Interpolating in the repulsion: masses 5/4, 1 and ∞ and charges −1, −1 and 1.05

In the 3D continuum (ħ = 1), three particles with masses 5/4, 1 and ∞ and charges −1, −1 and 1.05 have
H = 0.4p₁² + p₂²/2 + 1/r₁₂ − 1.05/r₁₃ − 1.05/r₂₃.
E is the bottom of the spectrum, with particle 3 fixed.

Final and intermediate bounds are rounded outwards (lower ones down, upper ones up), with their coefficients rounded in the safe direction. Gaps come from the printed bounds.

1. Bazley's bound. Without 1/r₁₂ the ground state is exp(−21r₁₃/16 − 1.05r₂₃), at −441/640 − 0.55125 = −1.2403125, and the next level is 0.4134375 higher. That alone gives E ≥ −1.2404. The bare ground state has ⟨r₁₂⟩ = 3/(21/8) + 3/2.1 − (3·(21/16)² + 7·(21/16)·1.05 + 3·1.05²)/(2·2.3625³) ≤ 1.885, so by Cauchy–Schwarz 1/r₁₂ is at least 1/1.885 times its projector. That lifts this one state and leaves the next level where it is.
E ≥ −1.2403125 + min(1/1.885, 0.4134375) ≥ −0.8269. Let E(c) be the energy with c/r₁₂ as the repulsion. The same value −0.826875 already bounds E(0.780), since 0.4134375·1.885 ≤ 0.780, so the rest of the repulsion has gone unused.

2. A coupling at which nothing binds. Below the threshold, the deeper atom's energy, E(c) would be an eigenvalue (HVZ theorem), with an eigenfunction ψ. Following Lieb, take the inner product of its equation with r₁₃ψ. The p₁² term is positive by Hardy's inequality, particle 2's atom minus E(c) is positive, and particle 1's attraction gives minus its coupling. Adding the same for r₂₃ψ, c⟨(r₁₃ + r₂₃)/r₁₂⟩ is less than the sum of the attractive couplings, and it is at least c by the triangle inequality. At c = 1.05 + 1.05 = 2.1 no eigenvalue can lie below the threshold, so E(2.1) = −441/640.

3. Chords. E(c) is an infimum of linear functions, so it lies above its chords. More is true: after the best dilation a state has √(−⟨H⟩) = (net attraction)/(2√(kinetic energy)), which is linear in c, so their supremum √(−E) is convex and lies below its chords.
On the chord from c = 0 to 2.1, E = E(1) gives the far end the weight 1/2.1 = 10/21:
E ≥ −(11/21)·1.2403125 − (10/21)·(441/640) ≥ −0.9779,
E ≥ −((11/21)·√1.2403125 + (10/21)·√(441/640))² ≥ −0.9578.
On the chord from c = 0.780 to 2.1, E = E(1) gives the far end the weight (1 − 0.780)/(2.1 − 0.780) = 1/6:
E ≥ −(5/6)·0.826875 − (1/6)·(441/640) ≥ −0.8040,
E ≥ −((5/6)·√0.826875 + (1/6)·√(441/640))² ≥ −0.8031.

4. A trial state. Any state's mean energy bounds E from above. Put r₁₂ = x + y, r₁₃ = x + z, r₂₃ = y + z, with volume r₁₂r₁₃r₂₃ dx dy dz. For the weight exp(−αx − βy − γz), let Π = αβγ. In units of 1/Π³, the overlap (the integral of 1) is 2(α + β + γ)(αβ + αγ + βγ) − 4Π, and the integral of 1/r₁₂ is 2α²β² + (α + β + γ)Π. By parts, ψ = e^(−F) has ⟨p²⟩ = ⟨∇²F⟩/2. Between two exponentials with exponents a, b and a′, b′ at a particle, its p² gives (a + b)(a′ + b′) − (ab′ + a′b)(1 − cos θ), with θ the angle there, and the integral of 1 − cos θ₁ is 4α²(β + γ). Take ψ = φ + χ/2, with φ = exp(2r₁₂ − 6r₁₃ − 6r₂₃) and χ = exp(−7r₁₃ − r₂₃).
φ² has (α, β, γ) = (8, 8, 24), Π = 1536 and overlap 2·40·448 − 4·1536 = 29696. 1/r₁₂ gives 2·64² + 61440 = 69632, 1/r₁₃ gives 2·192² + 61440 = 135168 and 1/r₂₃ gives 2·192² + 61440 = 135168.
Then p₁² gives −2·69632 + 6·135168 = 671744 and p₂² gives −2·69632 + 6·135168 = 671744. The kinetic energy is 0.4·671744 + (1/2)·671744 = 604569.6 and the net attraction is −69632 + 1.05·135168 + 1.05·135168 = 214220.8.
φχ has (α, β, γ) = (11, 5, 20), Π = 1100 and overlap 2·36·375 − 4·1100 = 22600. 1/r₁₂ gives 2·55² + 39600 = 45650, 1/r₁₃ gives 2·220² + 39600 = 136400 and 1/r₂₃ gives 2·100² + 39600 = 59600. The three 1 − cos θ give 12100, 3100 and 25600.
Then p₁² gives 28·22600 + 14·12100 = 802200 and p₂² gives 4·22600 + 2·3100 = 96600. The kinetic energy is 0.4·802200 + (1/2)·96600 = 369180 and the net attraction is −45650 + 1.05·136400 + 1.05·59600 = 160150.
χ² has (α, β, γ) = (14, 2, 16), Π = 448 and overlap 2·32·284 − 4·448 = 16384. 1/r₁₂ gives 2·28² + 14336 = 15904, 1/r₁₃ gives 2·224² + 14336 = 114688 and 1/r₂₃ gives 2·32² + 14336 = 16384.
Then p₁² gives 7·114688 = 802816 and p₂² gives 16384. The kinetic energy is 0.4·802816 + (1/2)·16384 = 329318.4 and the net attraction is −15904 + 1.05·114688 + 1.05·16384 = 121721.6.
Relative to φ², the other two have the weights (384/275)³ ≈ 2.722674 and (1/4)·(24/7)³ ≈ 10.07580. The sums are about 256310 for the norm, 4927870 for the kinetic energy and 1876700 for the attraction.
Multiplying the exponents by λ gives ⟨H⟩ ≤ 19.227λ² − 7.3219λ. At λ ≈ 0.1904, E ≤ −7.3219²/(4·19.227) ≤ −0.6970.

Result: −0.8031 ≤ E ≤ −0.6970. Relative to the threshold's magnitude, 441/640, the gaps are 78.9% (no repulsion), 18.9% (Bazley), 40.8% (chord from 0), 37.8% (its square-root form), 15.5% (chord from 0.780) and 15.4% (square-root chord from 0.780). A large basis gives −0.6993 (uncertified), 0.1038 above the lower bound and 0.0023 below the upper. The last particle's binding energy is between 0.00793 and 0.1141.